# Onsager's bound, improved by the squares of the random-phase approximation: 4 electrons in 4 orbitals of BCl at 1.39 Å

BCl, with its nuclei 1.39 Å apart along z. We keep 4 electrons in 4 localized RHF/cc-pVDZ orbitals, and freeze the other 18. Filled in the mean field: 1 = sp(B), 2 = πy(B–Cl). Empty: 3 = πx*(B–Cl), 4 = πy*(B–Cl).

H = Σ h_pq E_pq + ½ Σ (pq|rs) (E_pq E_rs − δ_qr E_ps), where E_pq = a†_p↑ a_q↑ + a†_p↓ a_q↓. It is defined by these rounded integrals, in units of 10 millihartree, with h_pq = h_qp and (pq|rs) = (qp|rs) = (rs|pq). Any others are zero.
h11 = −139, h22 = −165, h33 = −127, h44 = −126, h24 = −5
(11|11) = 50, (11|22) = 28, (11|33) = 43, (11|44) = 43, (22|22) = 51, (22|33) = 34, (22|44) = 36, (33|33) = 46, (33|44) = 42, (44|44) = 46
(12|12) = 1, (13|13) = 7, (14|14) = 7, (23|23) = 1, (24|24) = 6, (34|34) = 2
(11|24) = 6, (22|24) = −6, (33|24) = 4, (44|24) = 5
(12|14) = 2

Proved bounds are rounded outwards, the gaps between them come from the printed numbers, and a number after “at most” is rounded up. Means, estimates and other approximate numbers below are rounded one at a time, so a list of them can miss its exact total in the last digit, and one that shows as zero may just be small. The bounds and gains that are used to compare choices come from unrounded coefficients, so a proof with rounded ones can differ from them. Choices that are combined are tuned again together, so their gains do not simply add.

The aim is to bound the lowest energy E of 4 electrons from below, by writing H as nonnegative operators plus a one-electron operator. Write E12 for E_pq with p = 1 and q = 2, n1 = E11, T12 = E12 + E21 and |A|² = A†A.

## The repulsion as a sum of squares

Measure the densities from their mean-field values: δn1 = n1 − 2, δn2 = n2 − 2, δn3 = n3 and δn4 = n4. Let X_pq be δn_p for p = q and T_pq for p < q, and W = ½ Σ (pq|rs) X_pq X_rs, summed over p ≤ q and r ≤ s. Then H − W = Σ h_pq E_pq + J − S. Here J is the mean field's Hartree potential less its Hartree energy, and S = ½ Σ (pr|rq) E_pq is the self-interaction:
J = −314 + 156 n1 + 158 n2 + 154 n3 + 158 n4
S = 32.5 n1 + 29.5 n2 + 28 n3 + 30.5 n4 + 0.5 T24

Completing the square in each X in turn (a Cholesky factorization) writes W as a sum of squares of Hermitian operators, whose weights are all positive: δn1 25, δn2 18, δn3 3.1, δn4 2.3, T12 0.50, T13 3.5, T14 1.5, T23 0.50, T24 0.48, T34 1.0. Dropping W, as Onsager did, leaves
H ≥ −314 − 15.5 n1 − 36.5 n2 − n3 + 1.5 n4 − 5.5 T24
A one-electron operator is least when the lowest eigenvectors of its matrix are filled with two electrons each. Its eigenvalues, rounded down, are −37.29, −15.5, −1 and 2.28, so E ≥ −314 − 2·37.29 − 2·15.5 = −419.58. Here and below, weights and slacks are shown rounded, but the weights' signs and the bounds on the eigenvalues were checked in exact arithmetic.

## A trial state

H is small enough to diagonalize numerically, so we use the ground state and its energy to choose a short trial state, allowing up to seven configurations and 26 determinants in all. For an upper bound, mix these configurations, where |2↑0↓⟩ means a†_1↑ a†_1↓ a†_2↑ a†_4↓ acting on the vacuum, and so on:
φ1 = |2200⟩
φ2 = |0220⟩
φ3 = |0202⟩
φ4 = |2002⟩
φ5 = |2↑0↓⟩ − |2↓0↑⟩
The determinant |2200⟩ has the energy −2·139 − 2·165 + 50 + 51 + 4·28 − 2·1 = −397. By the Slater–Condon rules, the lower triangle of ⟨φi|H + 397|φj⟩ is
φ1: 0
φ2: 7, 44
φ3: 7, 2, 44
φ4: 6, 0, 1, 121
φ5: −2, 0, −4, 20, 108
Take ψ = 50 φ1 − 7 φ2 − 7 φ3 − 3 φ4 + φ5. Then ⟨ψ|H + 397|ψ⟩ = −6117 and ⟨ψ|ψ⟩ = 2609, so E ≤ −397 − 6117/2609 ≤ −399.34.

## Where the slack is

Dropping W treats every X as if it could stay at zero. But in |2200⟩ a transition density T_ia, from an orbital i to an emptier orbital a, has ⟨T_ia²⟩ = n_i − n_a, so the loss should be near ½ Σ (n_i − n_a)(ia|ia) = 7 + 7 + 1 + 6 = 21. The bounds are in fact about 20.24 apart, of which ⟨W⟩ in ψ is 17.58, and 2.66 is the one-electron operator's mean in ψ above its minimum.

## Squares that nearly vanish on the ground state

The de-excitation E_ia gives zero on the mean-field state, so a square built around it wastes little. With a little T_ia added, w E_ia + c T_ia = (w + c) E_ia + c E_ai has the form of an annihilation operator of the random-phase approximation. For any C = Σ c_pq X_pq and w > 0,
|w E_ia + C|²/w = w E_ai E_ia + ½ (T_ia C + C T_ia) + C²/w + ½ [E_ai − E_ia, C].
The two middle terms come out of W. The commutator is a one-electron operator, by [E_pq, E_rs] = δ_qr E_ps − δ_ps E_rq. The first term has to be paid for by the gap between the two orbitals' levels, which are the coefficients of n_i and n_a in the bound on H above. The operator E_ai E_ia is at most 2, and vanishes if a is empty or i is full, so for any split w = u + v with u, v ≥ 0,
2u (2 − n_i) + 2v n_a − w E_ai E_ia ≥ 0.
Subtracting this from H raises level i by 2u and lowers level a by 2v. For an estimate take C = c T_ia alone. It uses up the term ½ K T_ia² of W, where K = (ia|ia), when c + c²/w = K/2, and its commutator c (n_a − n_i) then gains c for each electron that i has more than a. The levels meet when 2w + 2c reaches their gap Δ, which gives c = KΔ/(2K + 2Δ).

| excitation i → a | K | Δ | c | w | estimated gain |
| --- | --- | --- | --- | --- | --- |
| 1 → 3 | 7 | 14.5 | 2.36 | 4.9 | 4.7 |
| 1 → 4 | 7 | 17 | 2.5 | 6.0 | 5.0 |
| 2 → 3 | 1 | 35.5 | 0.5 | 17.3 | 1.0 |
| 2 → 4 | 6 | 38 | 2.6 | 16.4 | 5.2 |

Excitations that share an orbital have to share its distance from the Fermi level, so begin with the best set that share none, leaving out any that gains under a tenth as much as the largest. That is 1 → 3 and 2 → 4, for an estimated gain of 9.9. Once T_ia² is used up, W can stay positive only if its other terms with T_ia go too. So each further X_pq enters C with about (ia|pq)/(1 + 2c/w), less whatever any other squares already take of that coupling. Since all the levels have to fit around one Fermi level, we take w and its split into u and v from a numerical optimization of every coefficient, and then tune them to suit this rule for C.

For 1 → 3 take u = 1.6 and v = 3.2:
6.4 − 3.2 n1 + 6.4 n3 − 4.8 E31E13 ≥ 0
|4.8 E13 + C13|²/4.8 ≥ 0, with C13 = 2.34 T13
½ [E31 − E13, C13] = −2.34 n1 + 2.34 n3

For 2 → 4 take u = 8 and v = 3.7:
32 − 16 n2 + 7.4 n4 − 11.7 E42E24 ≥ 0
|11.7 E24 + C24|²/11.7 ≥ 0, with C24 = 2.47 T24 + 4.2 δn1 − 4.2 δn2 + 2.8 δn3 + 3.5 δn4
½ [E42 − E24, C24] = −2.47 n2 + 2.47 n4 − 3.85 T24

Subtract all these nonnegative operators from H. An exact Cholesky factorization confirms that what remains of W is still a sum of squares. Its terms in the T_ia² are roughly
0.019 T13² + 3.5 T14² + 0.50 T23² + 0.0086 T24²
Dropping it leaves
H ≥ −352.4 − 9.96 n1 − 18.03 n2 − 9.74 n3 − 8.37 n4 − 1.65 T24
Its eigenvalues, rounded down, are −18.31, −9.96, −9.74 and −8.1, so E ≥ −352.4 − 2·18.31 − 2·9.96 = −408.94.

The lower bound is at most 9.60 below the upper bound. Evaluating each nonnegative part in ψ shows where that slack lies.

| part | slack |
| --- | --- |
| the bound on E31E13 | 0.30 |
| the square for 1 → 3 | 0.73 |
| the bound on E42E24 | 0.36 |
| the square for 2 → 4 | 0.63 |
| what remains of W | 6.99 |
| the one-electron part | 0.58 |
| rounding of the total and of the rows above | 0.01 |

## What to add next

- A square for another excitation takes its exchange integral out of W, but competes for the same gaps.
- The bound on E_ai E_ia is loose when both electrons have moved from i to a. Squares of pair operators can put that slack to use. A plain square leaves a loss of K − 2c = K²/(K + Δ), which is roughly twice the pair's true correlation energy, so they should win back about half of that.
- Any sum q of the δn is an integer, so q(q + 1) ≥ 0 and q(q − 1) ≥ 0. Subtracting a multiple of the first spends some of W to lower those orbitals' levels, and of the second to raise them, which can leave more room for u and v.
- A leftover term in T_ia lets the one-electron part mix i and a without paying any repulsion. Centring the squares on another density adds that density's potential, which can cancel the term.

With every coefficient optimized numerically, the inequalities used so far would give about −408.61. The table has a selection of candidates. The last column is how much each candidate would add to that, optimized in the same way (computed, not proved).

| candidate | evidence | gain |
| --- | --- | --- |
| a square for 1 → 4 | what remains of W's T14² term is 5.0 in ψ, and level 4 is now 1.6 above level 1 | 3.10 |
| a square for 2 → 3 | what remains of W's T23² term is 1.0 in ψ, and level 3 is now 8.3 above level 2 | 0.61 |
| pair squares for 1 → 3 | ½ K²/(K + Δ) ≈ 1.14 | 0.68 |
| pair squares for 2 → 4 | ½ K²/(K + Δ) ≈ 0.41 | 0.70 |
| a downward shift of levels 1 and 3 | now at −10.0 and −9.7 | 0.00 |
| an upward shift of levels 1 and 3 | now at −10.0 and −9.7 | 0.00 |
| new centres | T24 has the coefficient −1.7, and level 4 is now 9.7 above level 2 | 0.50 |

Go through the best candidates in order of gain, keeping each that still adds enough to those already kept, up to three now and two more in a second and last round. What counts as enough is set afresh in each round, from its best gain and the distance to the upper bound. Take a square for 1 → 4, pair squares for 2 → 4 and pair squares for 1 → 3, for a bound of about −403.67.

After that the others would add: a square for 2 → 3, 0.57; a downward shift of levels 1 and 3, 0.08; an upward shift of levels 1 and 3, 0.00; new centres, 0.64.

Take new centres and a square for 2 → 3 as well, for a bound of about −402.39.

## The improved proof

Start again from Onsager's form of H, with new weights and with operators D in place of the C. The weights are found as before, and the D follow the same rule as the C. With that rule and the rounding, the proof can fall short of the optimized bound.

With the pair operator P_p = a_p↓ a_p↑, the bound on E_ai E_ia still holds after subtracting 2u |P_i†|² + 2v |P_a|². Put in their place 2u |P_i† + t P_a†|² + 2v |P_a + t P_i|², which nearly vanish if −t is near the amplitude for moving the pair from i to a. Since 2 (P_a†P_i + P_i†P_a) = T_ia² − 2 E_ai E_ia + n_a − n_i, 2|P_i|² ≤ n_i and 2|P_a†|² ≤ 2 − n_a, that gives
2u (2 − n_i) + 2v n_a + ½ s (T_ia² + n_a − n_i) + u t² (2 − n_a) + v t² n_i − w E_ai E_ia ≥ 0,
where s = 2 (u + v) t and w = u + v + s. We round u t² and v t² up.

For 1 → 3 take u = 0, v = 3.7 and s = 1.9, so that t ≈ 0.26:
−0.7 n1 + 8.35 n3 + 0.95 T13² − 5.6 E31E13 ≥ 0
|5.6 E13 + D13|²/5.6 ≥ 0, with D13 = 1.9 T13
½ [E31 − E13, D13] = −1.9 n1 + 1.9 n3

For 2 → 4 take u = 9.7, v = 0 and s = 2.6, so that t ≈ 0.13:
39.16 − 20.7 n2 + 1.12 n4 + 1.3 T24² − 12.3 E42E24 ≥ 0
|12.3 E24 + D24|²/12.3 ≥ 0, with D24 = 1.51 T24 + 4.8 δn1 − 4.8 δn2 + 3.2 δn3 + 4 δn4
½ [E42 − E24, D24] = −1.51 n2 + 1.51 n4 − 4.4 T24

For 1 → 4 take u = 0 and v = 4.2:
8.4 n4 − 4.2 E41E14 ≥ 0
|4.2 E14 + D14|²/4.2 ≥ 0, with D14 = 2.26 T14 + T12
½ [E41 − E14, D14] = −2.26 n1 + 2.26 n4 + 0.5 T24

For 2 → 3 take u = 1.7 and v = 0:
6.8 − 3.4 n2 − 1.7 E32E23 ≥ 0
|1.7 E23 + D23|²/1.7 ≥ 0, with D23 = 0.4 T23
½ [E32 − E23, D23] = −0.4 n2 + 0.4 n3

To recentre, replace each X by X − x in the D and in what remains of W, and each E_ia in its square by E_ia − x_ia/2. These squares stay nonnegative, and the commutators don't change. The x are tuned numerically along with the weights, and x_ia tends to have the opposite sign to the leftover coefficient of T_ia:
−0.2 for δn1, −0.04 for δn2, 0.12 for δn3, 0.14 for δn4, 0.14 for T24
The old squares minus the new ones is linear in the X, and joins the one-electron part. It is Σ (pq|rs) x_pq (X_rs − ½ x_rs) + ½ Σ (w − 2s) x_ia (T_ia − ½ x_ia). That comes to
−3.35599 + 0.9 n1 + 0.64 n2 + 2 n3 + 2.14 n4 + 1.557 T24

Subtract all these nonnegative operators from H. An exact Cholesky factorization confirms that what remains of W is still a sum of squares. Its terms in the T_ia² are roughly
0.0054 T13² + 0.024 T14² + 0.0059 T23² + 0.0046 T24²
Dropping it leaves
H ≥ −363.31599 − 9.74 n1 − 9.85 n2 − 9.65 n3 − 9.65 n4 − 0.043 T24
Its eigenvalues, rounded down, are −9.86, −9.74, −9.65 and −9.65, so E ≥ −363.31599 − 2·9.86 − 2·9.74 = −402.51599.

The lower bound is at most 3.18 below the upper bound. Evaluating each nonnegative part in ψ shows where that slack lies.

| part | slack |
| --- | --- |
| the bound on E31E13 | 0.11 |
| the square for 1 → 3 | 0.25 |
| the bound on E42E24 | 0.12 |
| the square for 2 → 4 | 0.26 |
| the bound on E41E14 | 0.22 |
| the square for 1 → 4 | 0.85 |
| the bound on E32E23 | 0.03 |
| the square for 2 → 3 | 0.18 |
| what remains of W | 1.12 |
| the one-electron part | 0.03 |
| rounding of the total and of the rows above | 0.01 |

## Result

So, rounding outwards, −402.52 ≤ E ≤ −399.34 is proved for this Hamiltonian. The window is 3.18 wide (about 32 millihartree), against the 2.34 by which the upper bound lies below the mean-field determinant. Diagonalizing in floating point gives E ≈ −399.38, which isn't part of the proof.

# The same method for two empty orbitals and two lone pairs of BCl at 1.80 Å

BCl, with its nuclei 1.80 Å apart along z. We keep 4 electrons in 4 localized RHF/cc-pVDZ orbitals, and freeze the other 18. Filled in the mean field: 1 = s(B), 2 = py(Cl). Empty: 3 = px(B), 4 = py(B). The exchange integrals (pq|pq) listed below are rounded up, to keep the repulsion positive.

H = Σ h_pq E_pq + ½ Σ (pq|rs) (E_pq E_rs − δ_qr E_ps), where E_pq = a†_p↑ a_q↑ + a†_p↓ a_q↓. It is defined by these rounded integrals, in units of 10 millihartree, with h_pq = h_qp and (pq|rs) = (qp|rs) = (rs|pq). Any others are zero.
h11 = −141, h22 = −148, h33 = −125, h44 = −124, h24 = −2
(11|11) = 50, (11|22) = 24, (11|33) = 44, (11|44) = 44, (22|22) = 50, (22|33) = 28, (22|44) = 29, (33|33) = 47, (33|44) = 42, (44|44) = 47
(12|12) = 1, (13|13) = 9, (14|14) = 9, (24|24) = 4, (34|34) = 3
(11|24) = 5, (22|24) = −6, (33|24) = 4, (44|24) = 5
(12|14) = 2

The aim is to bound the lowest energy E of 4 electrons from below, by writing H as nonnegative operators plus a one-electron operator.

## The repulsion as a sum of squares

Measure the densities from their mean-field values: δn1 = n1 − 2, δn2 = n2 − 2, δn3 = n3 and δn4 = n4. Then H − W = Σ h_pq E_pq + J − S.
J = −296 + 148 n1 + 148 n2 + 144 n3 + 146 n4 − 2 T24
S = 34.5 n1 + 27.5 n2 + 29.5 n3 + 31.5 n4 + 0.5 T24

Completing the square in each X in turn (a Cholesky factorization) writes W as a sum of squares of Hermitian operators, whose weights are all positive: δn1 25, δn2 19, δn3 3.5, δn4 3.1, T12 0.50, T13 4.5, T14 2.5, T24 0.41, T34 1.5. Dropping W, as Onsager did, leaves
H ≥ −296 − 27.5 n1 − 27.5 n2 − 10.5 n3 − 9.5 n4 − 4.5 T24
Its eigenvalues, rounded down, are −28.57, −27.5, −10.5 and −8.44, so E ≥ −296 − 2·28.57 − 2·27.5 = −408.14.

## A trial state

H is small enough to diagonalize numerically, so we use the ground state and its energy to choose a short trial state, allowing up to seven configurations and 26 determinants in all. For an upper bound, mix these configurations, where |2200⟩ means a†_1↑ a†_1↓ a†_2↑ a†_2↓ acting on the vacuum, and so on:
φ1 = |2200⟩
φ2 = |0202⟩
φ3 = |0220⟩
φ4 = |2002⟩
The determinant |2200⟩ has the energy −2·141 − 2·148 + 50 + 50 + 4·24 − 2·1 = −384. By the Slater–Condon rules, the lower triangle of ⟨φi|H + 384|φj⟩ is
φ1: 0
φ2: 9, 45
φ3: 9, 3, 47
φ4: 4, 1, 0, 109
Take ψ = 50 φ1 − 9 φ2 − 8 φ3 − 2 φ4. Then ⟨ψ|H + 384|ψ⟩ = −8543 and ⟨ψ|ψ⟩ = 2649, so E ≤ −384 − 8543/2649 ≤ −387.22.

## Where the slack is

Dropping W treats every X as if it could stay at zero. But in |2200⟩ a transition density T_ia, from an orbital i to an emptier orbital a, has ⟨T_ia²⟩ = n_i − n_a, so the loss should be near ½ Σ (n_i − n_a)(ia|ia) = 9 + 9 + 4 = 22. The bounds are in fact about 20.92 apart, of which ⟨W⟩ in ψ is 16.80, and 4.12 is the one-electron operator's mean in ψ above its minimum.

## Squares that nearly vanish on the ground state

| excitation i → a | K | Δ | c | w | estimated gain |
| --- | --- | --- | --- | --- | --- |
| 1 → 3 | 9 | 17 | 2.94 | 5.6 | 5.9 |
| 1 → 4 | 9 | 18 | 3.0 | 6.0 | 6.0 |
| 2 → 4 | 4 | 18 | 1.64 | 7.4 | 3.3 |

Excitations that share an orbital have to share its distance from the Fermi level, so begin with the best set that share none, leaving out any that gains under a tenth as much as the largest. That is 1 → 3 and 2 → 4, for an estimated gain of 9.2. Once T_ia² is used up, W can stay positive only if its other terms with T_ia go too. So each further X_pq enters C with about (ia|pq)/(1 + 2c/w), less whatever any other squares already take of that coupling.

For 1 → 3 take u = 2.9 and v = 2.6:
11.6 − 5.8 n1 + 5.2 n3 − 5.5 E31E13 ≥ 0
|5.5 E13 + C13|²/5.5 ≥ 0, with C13 = 2.93 T13
½ [E31 − E13, C13] = −2.93 n1 + 2.93 n3

For 2 → 4 take u = 3.5 and v = 2.4:
14 − 7 n2 + 4.8 n4 − 5.9 E42E24 ≥ 0
|5.9 E24 + C24|²/5.9 ≥ 0, with C24 = 1.57 T24 + 3.3 δn1 − 3.9 δn2 + 2.6 δn3 + 3.3 δn4
½ [E42 − E24, C24] = −1.57 n2 + 1.57 n4 − 3.6 T24

Subtract all these nonnegative operators from H. An exact Cholesky factorization confirms that what remains of W is still a sum of squares. Its terms in the T_ia² are roughly
0.0091 T13² + 4.5 T14² + 0.012 T24²
Dropping it leaves
H ≥ −321.6 − 18.77 n1 − 18.93 n2 − 18.63 n3 − 15.87 n4 − 0.9 T24
Its eigenvalues, rounded down, are −19.18, −18.77, −18.63 and −15.63, so E ≥ −321.6 − 2·19.18 − 2·18.77 = −397.5.

The lower bound is at most 10.28 below the upper bound.

| part | slack |
| --- | --- |
| the bound on E31E13 | 0.62 |
| the square for 1 → 3 | 0.86 |
| the bound on E42E24 | 0.31 |
| the square for 2 → 4 | 0.60 |
| what remains of W | 7.19 |
| the one-electron part | 0.69 |
| rounding of the total and of the rows above | 0.01 |

## What to add next

With every coefficient optimized numerically, the inequalities used so far would give about −396.97. The table has a selection of candidates. The last column is how much each candidate would add to that, optimized in the same way (computed, not proved).

| candidate | evidence | gain |
| --- | --- | --- |
| a square for 1 → 4 | what remains of W's T14² term is 5.7 in ψ, and level 4 is now 2.9 above level 1 | 3.07 |
| pair squares for 1 → 3 | ½ K²/(K + Δ) ≈ 1.56 | 0.88 |
| pair squares for 2 → 4 | ½ K²/(K + Δ) ≈ 0.36 | 0.41 |
| a downward shift of levels 1 and 3 | now at −18.8 and −18.6 | 0.00 |
| an upward shift of levels 1 and 3 | now at −18.8 and −18.6 | 0.00 |
| new centres | T24 has the coefficient −0.9, and level 4 is now 3.1 above level 2 | 0.18 |

Take a square for 1 → 4 and pair squares for 1 → 3, for a bound of about −393.05.

After that the others would add: pair squares for 2 → 4, 1.24; a downward shift of levels 1 and 3, 0.00; an upward shift of levels 1 and 3, 0.00; new centres, 1.59.

Take new centres and pair squares for 2 → 4 as well, for a bound of about −391.03.

## The improved proof

Start again from Onsager's form of H, with new weights and with operators D in place of the C.

For 1 → 3 take u = 0, v = 4.1 and s = 2.3, so that t ≈ 0.28:
−0.82 n1 + 9.35 n3 + 1.15 T13² − 6.4 E31E13 ≥ 0
|6.4 E13 + D13|²/6.4 ≥ 0, with D13 = 2.42 T13
½ [E31 − E13, D13] = −2.42 n1 + 2.42 n3

For 2 → 4 take u = 3.2, v = 0 and s = 1.3, so that t ≈ 0.20:
13.08 − 7.05 n2 + 0.51 n4 + 0.65 T24² − 4.5 E42E24 ≥ 0
|4.5 E24 + D24|²/4.5 ≥ 0, with D24 = 1.08 T24 + 3.4 δn1 − 4 δn2 + 2.7 δn3 + 3.4 δn4
½ [E42 − E24, D24] = −1.08 n2 + 1.08 n4 − 3.7 T24

For 1 → 4 take u = 0 and v = 4.3:
8.6 n4 − 4.3 E41E14 ≥ 0
|4.3 E14 + D14|²/4.3 ≥ 0, with D14 = 2.74 T14 + 0.9 T12
½ [E41 − E14, D14] = −2.74 n1 + 2.74 n4 + 0.45 T24

To recentre, replace each X by X − x in the D and in what remains of W, and each E_ia in its square by E_ia − x_ia/2. The x are tuned numerically along with the weights, and x_ia tends to have the opposite sign to the leftover coefficient of T_ia:
−0.2 for δn1, −0.08 for δn2, 0.12 for δn3, 0.14 for δn4, 0.12 for T24
The old squares minus the new ones is linear in the X, and joins the one-electron part. It is Σ (pq|rs) x_pq (X_rs − ½ x_rs) + ½ Σ (w − 2s) x_ia (T_ia − ½ x_ia). That comes to
3.67816 + 0.12 n1 − 2.1 n2 + 0.96 n3 + 1.1 n4 + 1.254 T24

Subtract all these nonnegative operators from H. An exact Cholesky factorization confirms that what remains of W is still a sum of squares. Its terms in the T_ia² are roughly
0.015 T13² + 0.014 T14² + 0.011 T24²
Dropping it leaves
H ≥ −305.40184 − 21.4 n1 − 21.47 n2 − 21.31 n3 − 21.33 n4 + 0.004 T24
Its eigenvalues, rounded down, are −21.48, −21.4, −21.33 and −21.31, so E ≥ −305.40184 − 2·21.48 − 2·21.4 = −391.16184.

The lower bound is at most 3.95 below the upper bound.

| part | slack |
| --- | --- |
| the bound on E31E13 | 0.13 |
| the square for 1 → 3 | 0.30 |
| the bound on E42E24 | 0.18 |
| the square for 2 → 4 | 0.57 |
| the bound on E41E14 | 0.29 |
| the square for 1 → 4 | 0.98 |
| what remains of W | 1.46 |
| the one-electron part | 0.03 |
| rounding of the total and of the rows above | 0.01 |

## Result

So, rounding outwards, −391.17 ≤ E ≤ −387.22 is proved for this Hamiltonian. The window is 3.95 wide (about 40 millihartree), against the 3.22 by which the upper bound lies below the mean-field determinant. Diagonalizing in floating point gives E ≈ −387.24, which isn't part of the proof.